One proton and seven neutrons in the 0g9/2 shell with a delta force: bounds on the lowest T = 3 level

One proton and seven neutrons occupy one j = 9/2 orbit, a finite basis of 20 states, as in the simplest model of ⁸⁸Nb on a ⁸⁰Zr core. In MeV,
H = −2 n₀ − 1.03 n₁ − 0.48 n₂ − 0.45 n₃ − 0.25 n₄ − 0.36 n₅ − 0.15 n₆ − 0.4 n₇ − 0.08 n₈ − 0.73 n₉,
where n_J counts the pairs of angular momentum J = 0, …, 9 (isospin 1 for even J, 0 for odd). The pair energies are those of an attractive contact force, scaled and rounded. Bound E, the lowest of the 83 levels with isospin T = 3 and any total spin I.

Bounds are rounded outwards (lower ones down, upper ones up), and the certificate's collected terms down. Gaps and percentages come from the printed numbers.

⟨H⟩ depends only on the mean n_J ≥ 0, so minimizing it under any conditions that every state obeys bounds E from below. There are 8·7/2 = 28 pairs, so E ≥ 28·(−2) = −56. Written as a sum over pairs, T² fixes Y = n₀ + n₂ + n₄ + n₆ + n₈ at T(T + 1)/2 + 3·8·6/8 = 24. These sum rules give −52.12, at n₀ = 24 and n₁ = 4.

The square of the rank-k multipole operator (k = 1, …, 9) can't be negative. Recoupled into pairs, it is G_k = 8 + 2 Σ R_k(J) n_J ≥ 0, with R_k(J) = −10(−1)^J{9/2 9/2 J; 9/2 9/2 k} (a 6j symbol). The isovector one (k ≥ 1) is G′_k = 24 + 2 (Σ_(J even) − 3 Σ_(J odd)) R_k(J) n_J ≥ 0. The SO(5) quasi-spin Casimir gives n₀ = [(8 − v)(18 − v)/4 + t(t + 1) − 12]/10 at seniority v and reduced isospin t. State counting allows (v, t) = (2, 1), (2, 0), (4, 2) and (4, 1), with n₀ = 7/5, 6/5, 4/5 and 2/5, so 2/5 ≤ n₀ ≤ 7/5.

Of these 20 inequalities the minimum violates eleven. Each step imposes the violated one that raises the bound most. Only the closest runners-up are named, and bounds come from the unrounded minima.
1. Imposing n₀ ≤ 7/5 gives E ≥ −17.77, at n₀ = 7/5, n₁ = 4 and n₂ = 113/5. In its place, G₉ (which was −33) would give −20.85, G₃ (which was −46) would give −27.47 and G₅ (which was −43) would give −28.33.
2. G₁ = 8 − (198 n₀ + 190 n₁ + 174 n₂ + 150 n₃ + 118 n₄ + 78 n₅ + 30 n₆ − 26 n₇ − 90 n₈ − 162 n₉)/99 is −42.2 there. Imposing G₁ ≥ 0 gives E ≥ −12.38, at n₀ = 7/5, n₂ = 666/55, n₈ = 577/55 and n₉ = 4. In its place, G₉ (which was −13) would give −14.23, G₃ (which was −17) would give −15.32 and G′₉ (which was −23) would give −15.63.
3. G₃ = 8 − (6006 n₀ + 4550 n₁ + 2093 n₂ − 555 n₃ − 2429 n₄ − 2709 n₅ − 1120 n₆ + 1568 n₇ + 2940 n₈ − 1764 n₉)/3003 is −11.2 there. Imposing G₃ ≥ 0 gives E ≥ −11.36, at n₀ = 7/5, n₂ = 438/55, n₆ = 228/25, n₈ ≈ 5.52 and n₉ = 4. In its place, G₉ (which was −8.0) would give −11.77.
4. G₉ = 8 − (92378 n₀ − 75582 n₁ + 50388 n₂ − 27132 n₃ + 11628 n₄ − 3876 n₅ + 969 n₆ − 171 n₇ + 19 n₈ − n₉)/46189 is −3.68 there. Imposing G₉ ≥ 0 gives E ≥ −10.94, at n₀ = 7/5, n₁ ≈ 0.908, n₂ ≈ 5.92, n₆ ≈ 10.96, n₈ ≈ 5.72 and n₉ ≈ 3.09. In its place, G′₁ (which was −10) would give −11.03.
5. G₆ = 8 + (858 n₀ + 130 n₁ − 416 n₂ − 160 n₃ + 328 n₄ + 104 n₅ − 365 n₆ + 247 n₇ − 75 n₈ + 9 n₉)/429 is −4.9 there. Imposing G₆ ≥ 0 gives E ≥ −10.93, at n₀ = 7/5, n₁ ≈ 0.908, n₂ ≈ 5.40, n₄ ≈ 2.50, n₆ ≈ 7.76, n₈ ≈ 6.94 and n₉ ≈ 3.09.
Now all 20 hold. For a certificate, subtract the conditions with rounded multipliers, collect terms, and give all 28 pairs the lowest coefficient:
H ≥ H − 1.332 (7/5 − n₀) − 0.1084 G₁ − 0.04767 G₃ − 0.1133 G₉ − 0.001065 G₆ − 0.8038 (Y − 24)
≥ 15.2629 − 0.9352 n₀ − 0.9355 n₁ − 0.9355 n₂ − 0.3608 n₃ − 0.9355 n₄ − 0.3274 n₅ − 0.9355 n₆ − 0.4047 n₇ − 0.9355 n₈ − 0.9355 n₉
≥ 15.2629 − 28·0.9355 ≥ −10.94. The unrounded certificate, which isn't printed, proves the stronger −10.93.
Leaving out one group at a time, the linear program falls to −13.45 without the odd-rank G_k, to −12.11 without seniority and to −10.94 without the even-rank G_k, and can spare the G′_k.

Trial states in this sector bound E from above. The best T = 3 vector in 88 determinants (10 ms), with n_J ≈ 1.36, 0.42, 2.64, 0.27, 4.38, 0.58, 6.65, 1.06, 8.97, 1.68, gives E ≤ −9.21. The best vector's excess of 1.73 MeV over −10.94 comes from the certificate's terms (multiplier times value in the unrounded state), led by 0.5308·1.06 for n₇ (33%), 0.6081·0.583 for n₅ (20%), 0.1084·2.91 for G₁ (18%), 0.1133·2.04 for G₉ (13%) and 0.5747·0.267 for n₃ (9%).

For O of the form a†a†a† (T1) or a†a†a (T2), the three-body terms of O†O + OO† ≥ 0 cancel, which leaves 49 matrix conditions on the n_J, of size ≤ 10. Step 5 violates 13, above all T2 at rank 15/2 and isospin 1/2. That one implies 19 n₀ + 11 n₁ − 58 n₂ + 14 n₃ + 77 n₄ + 33 n₅ − 15 n₆ + 24 n₇ − 4 n₈ + 24 n₉ ≥ 0, where step 5 has −154, and this cut alone gives −10.93. With all 49, a minimum (uncertified) has n_J ≈ 1.40, 0.97, 3.80, 0.30, 4.88, 0.24, 5.55, 0.11, 8.37, 2.37.
conditions | E ≥ | gap | time
sum rules | −52.12 | 2509% | <1 ms
linear program | −10.93 | 101% | 2 ms
+ T1 | −10.93 | 101% | 30 ms
+ T2 | −10.35 | 67% | 50 ms
Gaps to the upper bound are shares of the 1.71 MeV of binding below −7.50, the mean energy of all T = 3 states. So −10.35 ≤ E ≤ −9.21 MeV, with the lower bound from the T2 row, whose own certificate isn't printed.

At fixed I, Σ J(J + 1) n_J is fixed too, and each spin gets its own two lower bounds and upper bound. Here are eight of them.
I | levels | linear program | + T1, T2 | E ≤
0 | 1 | −10.13 | −9.48 | −7.98
1 | 4 | −10.66 | −10.07 | −8.52
2 | 5 | −10.91 | −10.32 | −8.92
3 | 8 | −10.62 | −10.02 | −8.85
4 | 8 | −10.85 | −10.25 | −9.07
5 | 9 | −10.54 | −9.93 | −8.89
6 | 9 | −10.75 | −10.12 | −9.14
7 | 9 | −10.42 | −9.79 | −8.86
The lowest T = 3 level lies at or below −9.21. Run on all 16 possible spins, listed or not, the linear program leaves I = 0, 1, 2, 3, 4, 5, 6, 7, 8, 9, 10 or 12 for it, the least bound among the rest being −8.98 at I = 11. Adding T1 and T2 leaves I ≤ 9, the least bound among the rest being −8.98 at I = 11, where only the linear program was run. The least of all the spins' bounds, at I = 2, sharpens the result to E ≥ −10.32 MeV.